Quantum free energy of two oscillators with a biquadratic coupling at T = 1/2

With ħ and Boltzmann's constant 1, H = (p_x² + p_y²)/2 + V on the whole plane, and V = (1/2)x² + 2y² + x²y². Bound F = −T ln Z, where Z = tr e^(−H/T).

Bounds are rounded outwards (lower ones down, upper ones up), and the gaps between them come from the printed numbers.

Take a Gaussian state centred at 0 with covariances [12/25, 0; 0, 6/25] in position and [5/7, 0; 0, 8/7] in momentum. By Wick, ⟨x²y²⟩ = 72/625, ⟨x²⟩ = 12/25 and ⟨y²⟩ = 6/25, so ⟨H⟩ = 13/14 + 72/625 + 6/25 + 12/25 = 15433/8750. The covariances' product has eigenvalues (n + ½)² = 48/175, 12/35, and those Bose occupations give the entropy S = Σ[(n + 1)ln(n + 1) − n ln n] ≈ 0.4122. Any state has ⟨H⟩ − TS ≥ F (Gibbs–Bogoliubov), so F ≤ 1.5577.

Oscillator states |n,m⟩ of frequencies 5/4 and 9/4 have ⟨H⟩ = (16/45)nm + (433/360)n + (263/120)m + 193/120, whose lowest values are 1.608, 2.811, 3.800, 4.014, 5.217, 5.358. By Peierls's inequality their Boltzmann factors sum to at most Z, so all those with n, m ≤ 17 together give F ≤ 1.5551.

From below, V = (1/2)x² + 2y² + P with P = (xy)² ≥ 0. Dropping P lowers every level, and leaves a harmonic well with floor 0 and ω² = 1, 4. The floor plus Σ T ln(2 sinh(ω/2T)), about 0.42729 + 0.99076, gives F ≥ 1.4180.

Golden–Thompson, tr e^(A+B) ≤ tr e^A e^B, puts F above its classical value: Z ≤ (T/2π) ∫e^(−V/T). The first factor is 0.07958, and interval arithmetic puts the integral at most 1.4346, so F ≥ 1.0850.

Jensen's inequality for paths about their centroid (Feynman–Hibbs) smears V with variance 1/(12T) = 1/6 into x²y² + (2/3)x² + (13/6)y² + 4/9. The same formula then bounds Z from below, with an integral of at least 0.5020, so F ≤ 1.6101.

Now keep P, and let Π project on the harmonic well's states of few quanta. The levels of ΠHΠ bound F from above. Replacing P by the smaller PΠ(ΠPΠ)⁻¹ΠP (Bazley–Fox) bounds it from below, and changes only finitely many harmonic levels, so the rest sum exactly. Gaps are relative to the estimated mean energy above V's minimum, Δ ≈ 1.75.
quanta | states | F ≥ | F ≤ | gap/Δ | time
1 | 3 | 1.535 | 1.581 | 2.6% | <0.01 s
2 | 6 | 1.543 | 1.561 | 1.0% | <0.01 s
4 | 15 | 1.5471 | 1.5492 | 0.12% | <0.01 s
6 | 28 | 1.54745 | 1.54780 | 0.020% | <0.01 s
8 | 45 | 1.547497 | 1.547547 | 0.0029% | <0.01 s
12 | 91 | 1.5475064 | 1.5475078 | 8.0×10⁻⁵% | 0.02 s
16 | 153 | 1.5475067 | 1.5475068 | 5.7×10⁻⁶% | 0.05 s
With 15 states the first levels lie in [1.6029, 1.6037], [2.788, 2.797], [3.77, 3.79], [3.93, 3.96], [4.99, 5.31], [5.26, 5.34].

These are the bounds on F over a range of temperatures, with each simple method's parameters chosen anew.
T | harmonic: F ≥ | classical: F ≥ | 153 states | Gaussian: F ≤ | Peierls: F ≤ | Hibbs: F ≤
1 | 0.895 | 0.843 | [1.124, 1.125] | 1.155 | 1.150 | 1.138
1/2 | 1.418 | 1.085 | [1.547, 1.548] | 1.558 | 1.556 | 1.611
1/4 | 1.495 | 0.879 | [1.600, 1.601] | 1.608 | 1.607 | 1.902
1/8 | 1.499 | 0.610 | [1.603, 1.604] | 1.610 | 1.609 | 2.790